The second gap of the optical superlattice −3 cos 2x − 5 cos 6x − 8 cos 8x

An atom on the infinite line has H = −d²/dx² + V with V = −3 cos 2x − 5 cos 6x − 8 cos 8x, of period π, in recoil units. Bound the gap between bands 2 and 3.

Bounds are rounded outwards (lower ones down, upper ones up). Percentages, and bounds on the gap for this V, come from the printed numbers.

V is even, so by Floquet theory gap n lies between the levels aₙ and bₙ that grow out of cos nx and sin nx. Here they are a₂ and b₂, of period π. Adding the amplitudes gives V ≥ v = −16.

a₂ is the second level among 1, cos 2x, cos 4x, …, where
V × 1 = −3 cos 2x − 5 cos 6x − 8 cos 8x
V cos 2x = −1.5 − 4 cos 4x − 4 cos 6x − 2.5 cos 8x − 4 cos 10x
V cos 4x = −4 cos 2x − 4 cos 4x − 1.5 cos 6x − 2.5 cos 10x − 4 cos 12x
V cos 6x = −2.5 − 4 cos 2x − 1.5 cos 4x − 1.5 cos 8x − 2.5 cos 12x − 4 cos 14x
V cos 8x = −4 − 2.5 cos 2x − 1.5 cos 6x − 1.5 cos 10x − 2.5 cos 14x − 4 cos 16x
Twice the mean of f(H − E)g, for f and g up to cos 8x, is the matrix

  [−2E, −3, 0, −5, −8]
  [−3, 4 − E, −4, −4, −2.5]
  [0, −4, 12 − E, −1.5, 0]
  [−5, −4, −1.5, 36 − E, −1.5]
  [−8, −2.5, 0, −1.5, 64 − E]

At E = 3.32 its pivots in Gaussian elimination (exact in sign) are −6.64, 2.04, 0.819, 5.39 and −0.546. As two are negative, min–max gives a₂ < 3.32. On the omitted waves H − E ≥ q² + v − E, where q ≥ 10 is the wave number. So the Schur complement is at least the matrix minus Σ uuᵀ/(q² + v − E), with u each wave's column of couplings. For the lower bound take E = 3.1:

omitted | u | denominator
cos 10x | (0, −4, −2.5, 0, −1.5) | 100 − 16 − 3.1 = 80.9
cos 12x | (0, 0, −4, −2.5, 0) | 144 − 16 − 3.1 = 124.9
cos 14x | (0, 0, 0, −4, −2.5) | 196 − 16 − 3.1 = 176.9
cos 16x | (0, 0, 0, 0, −4) | 256 − 16 − 3.1 = 236.9

The entries that change are
(2, 2): 0.9 − 16/80.9 ≈ 0.7022
(2, 3): −4 − 10/80.9 ≈ −4.1236
(2, 5): −2.5 − 6/80.9 ≈ −2.5742
(3, 3): 8.9 − 6.25/80.9 − 16/124.9 ≈ 8.6946
(3, 4): −1.5 − 10/124.9 ≈ −1.5801
(3, 5): 0 − 3.75/80.9 ≈ −0.0464
(4, 4): 32.9 − 6.25/124.9 − 16/176.9 ≈ 32.7595
(4, 5): −1.5 − 10/176.9 ≈ −1.5565
(5, 5): 60.9 − 2.25/80.9 − 6.25/176.9 − 16/236.9 ≈ 60.7693

The pivots become −6.20, 2.15, 0.800, 9.10 and 19.5. As only one is negative, a₂ ≥ 3.1.

b₂ is the lowest level among sin 2x, sin 4x, sin 6x, …, where
V sin 2x = sin 4x + 4 sin 6x − 2.5 sin 8x − 4 sin 10x
V sin 4x = sin 2x + 4 sin 4x − 1.5 sin 6x − 2.5 sin 10x − 4 sin 12x
V sin 6x = 4 sin 2x − 1.5 sin 4x − 1.5 sin 8x − 2.5 sin 12x − 4 sin 14x
V sin 8x = −2.5 sin 2x − 1.5 sin 6x − 1.5 sin 10x − 2.5 sin 14x − 4 sin 16x
V sin 10x = −4 sin 2x − 2.5 sin 4x − 1.5 sin 8x − 1.5 sin 12x − 2.5 sin 16x − 4 sin 18x
Up to sin 10x the matrix is

  [4 − E, 1, 4, −2.5, −4]
  [1, 20 − E, −1.5, 0, −2.5]
  [4, −1.5, 36 − E, −1.5, 0]
  [−2.5, 0, −1.5, 64 − E, −1.5]
  [−4, −2.5, 0, −1.5, 100 − E]

At E = 3.19 its pivots are 0.810, 15.6, 10.4, 38.3 and −3.51. As one is negative, b₂ < 3.19. For the lower bound take E = 3.18:

omitted | u | denominator
sin 12x | (0, −4, −2.5, 0, −1.5) | 144 − 16 − 3.18 = 124.82
sin 14x | (0, 0, −4, −2.5, 0) | 196 − 16 − 3.18 = 176.82
sin 16x | (0, 0, 0, −4, −2.5) | 256 − 16 − 3.18 = 236.82
sin 18x | (0, 0, 0, 0, −4) | 324 − 16 − 3.18 = 304.82

The entries that change are
(2, 2): 16.82 − 16/124.82 ≈ 16.692
(2, 3): −1.5 − 10/124.82 ≈ −1.580
(2, 5): −2.5 − 6/124.82 ≈ −2.548
(3, 3): 32.82 − 6.25/124.82 − 16/176.82 ≈ 32.679
(3, 4): −1.5 − 10/176.82 ≈ −1.557
(3, 5): 0 − 3.75/124.82 ≈ −0.030
(4, 4): 60.82 − 6.25/176.82 − 16/236.82 ≈ 60.717
(4, 5): −1.5 − 10/236.82 ≈ −1.542
(5, 5): 96.82 − 2.25/124.82 − 6.25/236.82 − 16/304.82 ≈ 96.723

The pivots become 0.820, 15.5, 10.5, 38.9 and 0.868. As none is negative, b₂ ≥ 3.18.

So −0.14 ≤ b₂ − a₂ ≤ 0.09, which leaves even its sign open. With other numbers of waves in each sector:

waves | a₂ | b₂ | uncertainty/gap | time
2 | [−0.8, 5.0] | [2.6, 4.0] | 1.7×10⁴% | 2 ms
3 | [3.02, 3.44] | [3.12, 3.43] | 1740% | 2 ms
4 | [3.09, 3.34] | [3.15, 3.34] | 1049% | 3 ms
5 | [3.10, 3.32] | [3.1813, 3.1847] | 533% | 3 ms
6 | [3.137, 3.160] | [3.1816, 3.1829] | 58% | 2 ms
7 | [3.13973, 3.14006] | [3.18168, 3.18203] | 1.6% | 2 ms
8 | [3.13975, 3.13989] | [3.181697, 3.181774] | 0.52% | 2 ms
9 | [3.13975, 3.13988] | [3.1817010, 3.1817021] | 0.31% | 2 ms
10 | [3.1397577, 3.1397645] | [3.18170107, 3.18170121] | 0.017% | 2 ms
11 | [3.13975800, 3.13975807] | [3.18170108, 3.18170114] | 0.00031% | 2 ms

The gap therefore lies in [0.04194301, 0.04194314].

Perturbatively, a₂ − b₂ is about twice the amplitude for scattering from wave number −2 to 2. Keeping only forward steps:
−2 → 0 → 2: (−1.5)×(−1.5)/4 ≈ 0.563
Twice that is about 1.13, with the wrong sign.

Changing one amplitude:

amplitude of cos 8x | a₂ − b₂
8 | [−0.112, −0.111]
0 | [−0.0833, −0.0832]
−4 | [−0.0629, −0.0628]
−8 | [−0.0420, −0.0419]
−16 | [−0.00842, −0.00841]
−24 | [0.00833, 0.00834]

The change of sign proves that gap 2 closes for some amplitude between −24 and −16.